Delsarte–Yudin bounds for 21 particles on the sphere S³ with the double-Gaussian potential exp(−0.6r²) − 0.5 exp(−1.8r²)

N = 21 classical particles lie on the unit sphere in ℝ⁴, and r is the chord between two. The energy E sums exp(−0.6r²) − 0.5 exp(−1.8r²) over all 210 pairs, and E₀ is its minimum. Particles may coincide.

Bounds are rounded outwards (lower ones down, upper ones up). Gaps and the slack on the trial come from the printed bounds, and shares of the slack are rounded so that they add up.

Write exp(−0.6r²) − 0.5 exp(−1.8r²) as f(t), with t = x·y = 1 − r²/2. The zonal polynomials of S³ are P₁ = t, P₂ = (4t² − 1)/3, P₃ = 2t³ − t, P₄ = (16t⁴ − 12t² + 1)/5, P₅ = (16t⁵ − 16t³ + 3t)/3, … By the addition theorem, each structure factor S_k = 1 + (2/21) Σ_pairs P_k(t) is a sum of squares. For h = Σ c_k P_k,
E = 220.5 c₀ − 10.5 h(1) + Σ_pairs (f − h) + 10.5 Σ_(k≥1) c_k S_k,
so E₀ ≥ 220.5 c₀ − 10.5 h(1) if h ≤ f and c₁, c₂, … ≥ 0. Numerically f = 0.307 + 0.278 P₁ + 0.0367 P₂ − 0.0518 P₃ − 0.0417 P₄ − 0.0190 P₅ − 0.00657 P₆ + … The negative P₃ term rules out h = f.

Linear programs find h, and interval arithmetic proves h ≤ f. The dual optimum (uncertified) gives a particle w partners at each contact point t, and its first negative S_k shows the least degree worth trying next.
degree | t (w) with w ≥ 0.01 | f(t) | lower bound | next S_k ≤ −0.002 (k ≤ 20) | seconds
1 | −0.337 (15.7), 1 (4.3) | 0.197, 0.5 | 55.020 | – | 0.02

The best of 300 descents puts the particles on 5 sites, to within r = 0.02: 1 site holding 5 and 4 sites holding 4. Pairs of sites lie at t = −0.291 (×4), −0.220 (×6). Its S_k start 0.0056, 0.10, 7.9, 5.2, 1.4, 4.8. Its verified energy gives 55.020 ≤ E₀ ≤ 55.212. Random positions average 64.513, so the correlation energy (the amount that the upper bound saves) is 9.301. Relative to the correlation energy, the gap is 2.1% at degree 1.

A short certificate is exactly
h = 0.27329 + 0.2267 P₁,
with h ≤ f proved on 8 subintervals. It has h(1) = 0.49999 against f(1) = 0.5, so E₀ ≥ 55.010. Its slack on the trial is 0.202. From unrounded values, S₁ supplies 6.7% of that. The table shares out the rest, assigning the trial's pairs to the nearest local minimum of f − h.
t | P₁ | f | h | pairs | share of slack
−0.337 | −0.337 | 0.19695 | 0.19689 | 176 | 93.1%
1 | 1 | 0.50000 | 0.49999 | 34 | 0.2%

The same h gives E₀ ≥ 0.136645N² − 0.249995N for every N.
N | lower | trial's sites × occupancy | upper
19 | 44.578 | 4×4 + 1×3 | 44.738
20 | 49.658 | 5×4 | 49.813
21 | 55.010 | 1×5 + 4×4 | 55.212
22 | 60.636 | 2×5 + 3×4 | 60.864
23 | 66.535 | 3×5 + 2×4 | 66.775

Must particles come close? If all pairs have r ≥ r₀, h ≤ f is only needed there, and degree 20 gives E ≥ 55.066 for r₀ = 0.05, E ≥ 55.201 for r₀ = 0.1 and E ≥ 55.718 for r₀ = 0.2. The last exceeds the upper bound, so every ground state has a pair with r < 0.2.